Density-matrix bounds for ClNCO as the C–O bond stretches, (6e, 6o)

The model geometry is planar Cs, with these bond lengths in Å: C–O 1.15; C–N 1.20; N–Cl 1.67. Angles: O–C–N 167°, Cl–N–C 141°. Dihedral: O–C–N–Cl 180°. From there C–O is set to r = 1, 1.15, 1.4, 1.7 and 2 Å, the pieces moving rigidly. At each point H is the Coulomb Hamiltonian of 6 electrons in the 6 natural orbitals of a ¹A′ CASSCF/def2-SVP solution, with 16 inner orbitals (13 a′, 3 a″) kept full. This finite model is defined by its integrals in double precision, and its lower bounds say nothing about the continuum.

Orbitals at 1.15 Å (Cs labels; main atomic weights; outer means beyond the valence shells):
1 (a′): in-plane π(C–O, C–N); O 2p 37%, C 2p 36%
2 (a″): mixed π; N 2p 71%, O 2p 15%
3 (a′): nonbonding; N 2p 50%, O 2p 39%
4 (a′): in-plane π*(C–O, C–N); C 2p 51%, O 2p 20%
5 (a″): π*(C–O, C–N); C 2p 53%, N 2p 24%
6 (a′): outer

E(r) is H's lowest singlet eigenvalue, in millihartree (mEh) from −626.331 hartree. The correlation energy will mean its depth below the restricted Hartree–Fock solution of H that is reached from Φ, the closed-shell determinant of these orbitals with most weight in that state. How do the lower bounds hold up along this path, and do MP2 or coupled cluster fall below them?

Energy bounds are rounded outwards (lower ones down, upper ones up), and MP2, CCSD and CCSD(T) energies towards E. The bounds' gaps, and the percentages that follow, come from the printed numbers.

⟨H⟩ is linear in the one- and two-electron density matrices (the moments), so its minimum under conditions that every state obeys is a lower bound, here certified in interval arithmetic. The minimizing moments are called the optimum. With annihilators a, occupations n = a†a and their total N, ⟨B†B⟩ ≥ 0 for any linear combination B of monomials aa (D), a†a† (Q) or a†a (G). For aaa (T1) or a†aa (T2), the three-electron terms cancel in ⟨B†B + BB†⟩ ≥ 0. The moments are spin-invariant, and obey the sum rules ⟨X(N − 6)⟩ = ⟨XS_z⟩ = 0 for X = 1 or a†a.

Full CI gives the trial state Ψ (¹A′), which is numerically exact, so the gaps below are the lower bounds' own slack.
r | natural occupations | weight of Φ | correlation energy | E ≤
1 Å | 1.98 1.97 1.96 0.04 0.03 0.01 | 0.96 | 71.3 | −8.731
1.15 Å | 1.98 1.96 1.96 0.06 0.04 0.01 | 0.95 | 80.2 | −80.805
1.4 Å | 1.96 1.96 1.95 0.06 0.05 0.02 | 0.94 | 94.6 | −13.200
1.7 Å | 1.94 1.94 1.93 0.07 0.06 0.05 | 0.91 | 112 | 78.719
2 Å | 1.95 1.94 1.94 0.07 0.06 0.04 | 0.92 | 105 | 129.465

Lower bounds, with each gap as a share of the correlation energy:
r | DQ | DQG | DQG+T1 | DQG+T1+T2
1 Å | −172.8 (230%) | −11.66 (4.1%) | −9.971 (1.7%) | −8.891 (0.22%)
1.15 Å | −260.8 (224%) | −84.21 (4.2%) | −82.360 (1.9%) | −81.023 (0.27%)
1.4 Å | −217 (215%) | −17.70 (4.8%) | −15.055 (2.0%) | −13.640 (0.47%)
1.7 Å | −237 (282%) | 69.08 (8.6%) | 75.81 (2.6%) | 77.922 (0.71%)
2 Å | −236 (348%) | 119.04 (9.9%) | 126.22 (3.1%) | 128.598 (0.83%)
mean seconds | 0.08 | 0.1 | 0.3 | 1.0

Next is the DQG optimum, uncertified. An eigenvalue is the least value of a condition's mean square over B with coefficients of norm 1 (– if above −10⁻⁵).
r | DQG gap | largest difference from Ψ's occupations | T1 eigenvalue | T2 eigenvalue | gap closed by T1
1 Å | 2.929 | 0.0031 | −0.0035 | −0.0052 | 58%
1.15 Å | 3.405 | 0.0043 | −0.0043 | −0.0068 | 54%
1.4 Å | 4.50 | 0.0060 | −0.0054 | −0.0069 | 59%
1.7 Å | 9.639 | 0.011 | −0.0084 | −0.013 | 70%
2 Å | 10.425 | 0.012 | −0.011 | −0.016 | 69%

At 1.15 Å, Ψ has the leading weights |222000⟩ 0.948, |211110⟩ 0.014, |220200⟩ 0.010 (digits are occupations of that point's natural orbitals, in order). The DQG optimum violates T2, for example on orbitals 2 [mixed π], 4 [in-plane π*(C–O, C–N)] and 5 [π*(C–O, C–N)]. For B = a†₄↓a₅↑a₂↑ (braces are anticommutators), {B†, B} = n₂↑(1−n₄↓)n₅↑ + (1−n₂↑)n₄↓(1−n₅↑) = n₄↓ − n₂↑n₄↓ + n₂↑n₅↑ − n₄↓n₅↑ has the mean 0.0006 in Ψ, but −0.0017 in that optimum. Alone, this inequality gives E ≥ −84.11, closing 2.9% of the gap.

That optimum also violates T1, for example on orbitals 1 [in-plane π(C–O, C–N)], 2 [mixed π] and 5 [π*(C–O, C–N)]. For B = a₅↑a₂↑a₁↓, {B†, B} = n₁↓n₂↑n₅↑ + (1−n₁↓)(1−n₂↑)(1−n₅↑) = 1 − n₁↓ − n₂↑ − n₅↑ + n₁↓n₂↑ + n₁↓n₅↑ + n₂↑n₅↑ has the mean 0.0007 in Ψ, but −0.0014 in that optimum. Alone, this inequality gives E ≥ −84.12, closing 2.6% of the gap.

At 2 Å, where the DQG gap is largest in mEh, Ψ has the leading weights |222000⟩ 0.919, |211110⟩ 0.020, |220200⟩ 0.017. The DQG optimum violates T1, for example on orbitals 2 [π(C–N)], 3 [in-plane π(C–N)], 4 [in-plane π*(C–N)] and 5 [π*(C–N)]. Take B₁ = a₄↑a₂↓a₂↑ and B₂ = a₅↓a₃↑a₂↑.
rounded mean of | Ψ | DQG
{B₁†, B₁} = n₂↑n₂↓n₄↑ + (1−n₂↑)(1−n₂↓)(1−n₄↑) = 1 − n₂↑ − n₂↓ − n₄↑ + n₂↑n₂↓ + n₂↑n₄↑ + n₂↓n₄↑ | 0.0363 | 0.0393
{B₂†, B₂} = n₂↑n₃↑n₅↓ + (1−n₂↑)(1−n₃↑)(1−n₅↓) | 0.0085 | 0.0035
{B₁†, B₂} = [n₂↑ + (1−n₂↑)]a†₂↓a†₄↑a₅↓a₃↑ = a†₂↓a†₄↑a₅↓a₃↑ | 0.0142 | 0.0171
In the last column the cross term's size exceeds the Cauchy–Schwarz limit √(0.0393×0.0035) = 0.0117. For B = B₁ − 2B₂, ⟨B†B + BB†⟩ = 0.0393 + 4×0.0035 − 4×0.0171 = −0.0151, against 0.0135 in Ψ. Alone, this 2×2 block gives E ≥ 119.30, closing 2.5% of the gap.

That optimum also violates T2, for example on orbitals 1 [σ(C–O)], 3 [in-plane π(C–N)] and 4 [in-plane π*(C–N)]. Take B₁ = a†₄↓a₃↑a₁↑ and B₂ = a†₁↓a₄↑a₃↑.
rounded mean of | Ψ | DQG
{B₁†, B₁} = n₁↑n₃↑(1−n₄↓) + (1−n₁↑)(1−n₃↑)n₄↓ = n₄↓ + n₁↑n₃↑ − n₁↑n₄↓ − n₃↑n₄↓ | 0.9372 | 0.9391
{B₂†, B₂} = (1−n₁↓)n₃↑n₄↑ + n₁↓(1−n₃↑)(1−n₄↑) | 0.0033 | 0.0009
{B₁†, B₂} = [n₃↑ + (1−n₃↑)]a†₁↑a†₁↓a₄↓a₄↑ = a†₁↑a†₁↓a₄↓a₄↑ | −0.0375 | −0.0584
In the last column the cross term's size exceeds the Cauchy–Schwarz limit √(0.9391×0.0009) = 0.0291. For B = B₁ + 11B₂, ⟨B†B + BB†⟩ = 0.9391 + 121×0.0009 − 22×0.0584 = −0.2368, against 0.5115 in Ψ. Alone, this 2×2 block gives E ≥ 119.09, closing 0.5% of the gap.

MP2, CCSD (iterated from the CISD amplitudes) and CCSD(T) are floating-point values for the same H, on the restricted Hartree–Fock solution that Φ relaxes to.
r | HOMO–LUMO gap (hartree) | MP2 | CCSD | CCSD(T)
1 Å | 0.85 | 5.0 | −7.59 | −8.44
1.15 Å | 0.79 | −64.9 | −79.19 | −80.39
1.4 Å | 0.80 | 7.0 | −11.70 | −12.75
1.7 Å | 0.77 | 103.5 | 80.9 | 79.19
2 Å | 0.75 | 149.1 | 132.4 | 130.05
All the values shown lie above the upper bounds, and so above E.

One point's lower bound and another's upper bound enclose E(2 Å) − E(1.15 Å), which the trial energies put at 210.27.
conditions | at least | at most | width over that
DQG | 119.04 − (−80.805) = 199.845 | 129.465 − (−84.21) = 213.675 | 6.6%
DQG+T1 | 126.22 − (−80.805) = 207.025 | 129.465 − (−82.360) = 211.825 | 2.3%
DQG+T1+T2 | 128.598 − (−80.805) = 209.403 | 129.465 − (−81.023) = 210.488 | 0.52%
DQG proves that 1.15 Å is the lowest of these points in this orbital space, whereas DQ cannot rule out 1 Å, 1.4 Å, 1.7 Å or 2 Å.